Kerr modes with hopping on an infinite ladder with crossed diagonals

The a are boson annihilation operators, with no limit on the numbers n = a†a. H is the sum of h over all shifts of the site numbers by multiples of 2. Enclose the ground-state energy per cell, e₀, for
  (a) h = −4a₁†a₁ − 4a₂†a₂ + a₁†²a₁² + a₂†²a₂² − (12a₁ + 12a₂ + a₂†a₁ + 4a₃†a₁ + 4a₄†a₁ + 4a₃†a₂ + 4a₄†a₂ + h.c.)
  (b) h = a₁†a₁ + a₂†a₂ + 2a₁†²a₁² + 2a₂†²a₂² − (8a₁ + 8a₂ + 3a₂†a₁ + 6a₃†a₁ + 4a₄†a₁ + 4a₃†a₂ + 6a₄†a₂ + h.c.)
  (c) h = −4a₁†a₁ − 4a₂†a₂ + 3a₁†²a₁² + 3a₂†²a₂² − (4a₂ + 4a₂†a₁ + 4a₃†a₁ + 4a₄†a₁ + 3a₃†a₂ + 4a₄†a₂ + h.c.)
  (d) h = 6a₁†a₁ + 6a₂†a₂ + a₁†²a₁² + a₂†²a₂² − (4a₁ + 4a₂ + 6a₂†a₁ + 2a₃†a₁ + 3a₄†a₁ + 3a₃†a₂ + 2a₄†a₂ + h.c.)

Bounds are rounded outwards (lower ones down, upper ones up). Percentages come from the rounded numbers as printed.

(a) With |A|² = A†A, put each term that changes the n's into a square:
  |a₁ − a₂|² = a₁†a₁ + a₂†a₂ − (a₂†a₁ + h.c.)
  4|a₁ − a₃|² = 4a₁†a₁ + 4a₃†a₃ − (4a₃†a₁ + h.c.)
  4|a₁ − a₄|² = 4a₁†a₁ + 4a₄†a₄ − (4a₄†a₁ + h.c.)
  4|a₂ − a₃|² = 4a₂†a₂ + 4a₃†a₃ − (4a₃†a₂ + h.c.)
  4|a₂ − a₄|² = 4a₂†a₂ + 4a₄†a₄ − (4a₄†a₂ + h.c.)
  3|−4 + a₁|² = 48 + 3a₁†a₁ − (12a₁ + h.c.)
  3|−4 + a₂|² = 48 + 3a₂†a₂ − (12a₂ + h.c.)
Since a†²a² = n(n − 1), what is left, up to shifts, is −96 and a function of each whole number n:
  n₁(n₁ − 1) − 24n₁ ≥ −156, at n₁ = 12
  n₂(n₂ − 1) − 24n₂ ≥ −156, at n₂ = 12
The squares are nonnegative, so adding all this gives e₀ ≥ −408.

For an upper bound, take coherent states with α = (3.5, 3.5) in every cell, which replace each a and a† by its α. Then ⟨h⟩ = −4·12.25 − 4·12.25 + 150.0625 + 150.0625 − 24·3.5 − 24·3.5 − 2·12.25 − 8·12.25 − 8·12.25 − 8·12.25 − 8·12.25 = −382.375.

Hence −408 ≤ e₀ ≤ −382.375, a gap of 6.7% of the trial energy's depth below the vacuum (at 0).

(b) Take
  3|a₁ − a₂|² = 3a₁†a₁ + 3a₂†a₂ − (3a₂†a₁ + h.c.)
  6|a₁ − a₃|² = 6a₁†a₁ + 6a₃†a₃ − (6a₃†a₁ + h.c.)
  4|a₁ − a₄|² = 4a₁†a₁ + 4a₄†a₄ − (4a₄†a₁ + h.c.)
  4|a₂ − a₃|² = 4a₂†a₂ + 4a₃†a₃ − (4a₃†a₂ + h.c.)
  6|a₂ − a₄|² = 6a₂†a₂ + 6a₄†a₄ − (6a₄†a₂ + h.c.)
  (8/3)|−3 + a₁|² = 24 + (8/3)a₁†a₁ − (8a₁ + h.c.)
  (8/3)|−3 + a₂|² = 24 + (8/3)a₂†a₂ − (8a₂ + h.c.)
What is left, up to shifts, is −48 and
  2n₁(n₁ − 1) − (74/3)n₁ ≥ −266/3, at n₁ = 7
  2n₂(n₂ − 1) − (74/3)n₂ ≥ −266/3, at n₂ = 7
So e₀ ≥ −676/3 ≥ −225.3334.

For an upper bound, take coherent states with α = (2.5, 2.5) in every cell. Then ⟨h⟩ = 6.25 + 6.25 + 2·39.0625 + 2·39.0625 − 16·2.5 − 16·2.5 − 6·6.25 − 12·6.25 − 8·6.25 − 8·6.25 − 12·6.25 = −198.75.

Hence −225.3334 ≤ e₀ ≤ −198.75, a gap of 13% of the trial energy's depth below the vacuum (at 0).

(c) Take
  4|a₁ − a₂|² = 4a₁†a₁ + 4a₂†a₂ − (4a₂†a₁ + h.c.)
  4|a₁ − a₃|² = 4a₁†a₁ + 4a₃†a₃ − (4a₃†a₁ + h.c.)
  4|a₁ − a₄|² = 4a₁†a₁ + 4a₄†a₄ − (4a₄†a₁ + h.c.)
  3|a₂ − a₃|² = 3a₂†a₂ + 3a₃†a₃ − (3a₃†a₂ + h.c.)
  4|a₂ − a₄|² = 4a₂†a₂ + 4a₄†a₄ − (4a₄†a₂ + h.c.)
  2|−2 + a₂|² = 8 + 2a₂†a₂ − (4a₂ + h.c.)
What is left, up to shifts, is −8 and
  3n₁(n₁ − 1) − 23n₁ ≥ −56, at n₁ = 4
  3n₂(n₂ − 1) − 25n₂ ≥ −65, at n₂ = 5
So e₀ ≥ −129.

For an upper bound, take coherent states with α = (2, 2) in every cell. Then ⟨h⟩ = −4·4 − 4·4 + 3·16 + 3·16 − 8·2 − 8·4 − 8·4 − 8·4 − 6·4 − 8·4 = −104.

Hence −129 ≤ e₀ ≤ −104, a gap of 24% of the trial energy's depth below the vacuum (at 0).

(d) Take
  6|a₁ − a₂|² = 6a₁†a₁ + 6a₂†a₂ − (6a₂†a₁ + h.c.)
  2|a₁ − a₃|² = 2a₁†a₁ + 2a₃†a₃ − (2a₃†a₁ + h.c.)
  3|a₁ − a₄|² = 3a₁†a₁ + 3a₄†a₄ − (3a₄†a₁ + h.c.)
  3|a₂ − a₃|² = 3a₂†a₂ + 3a₃†a₃ − (3a₃†a₂ + h.c.)
  2|a₂ − a₄|² = 2a₂†a₂ + 2a₄†a₄ − (2a₄†a₂ + h.c.)
  (2/5)|−5 + 2a₁|² = 10 + (8/5)a₁†a₁ − (4a₁ + h.c.)
  (2/5)|−5 + 2a₂|² = 10 + (8/5)a₂†a₂ − (4a₂ + h.c.)
What is left, up to shifts, is −20 and
  n₁(n₁ − 1) − (58/5)n₁ ≥ −198/5, at n₁ = 6
  n₂(n₂ − 1) − (58/5)n₂ ≥ −198/5, at n₂ = 6
So e₀ ≥ −496/5 = −99.2.

For an upper bound, take coherent states with α = (2.5, 2.5) in every cell. Then ⟨h⟩ = 6·6.25 + 6·6.25 + 39.0625 + 39.0625 − 8·2.5 − 8·2.5 − 12·6.25 − 4·6.25 − 6·6.25 − 6·6.25 − 4·6.25 = −86.875.

Hence −99.2 ≤ e₀ ≤ −86.875, a gap of 14% of the trial energy's depth below the vacuum (at 0).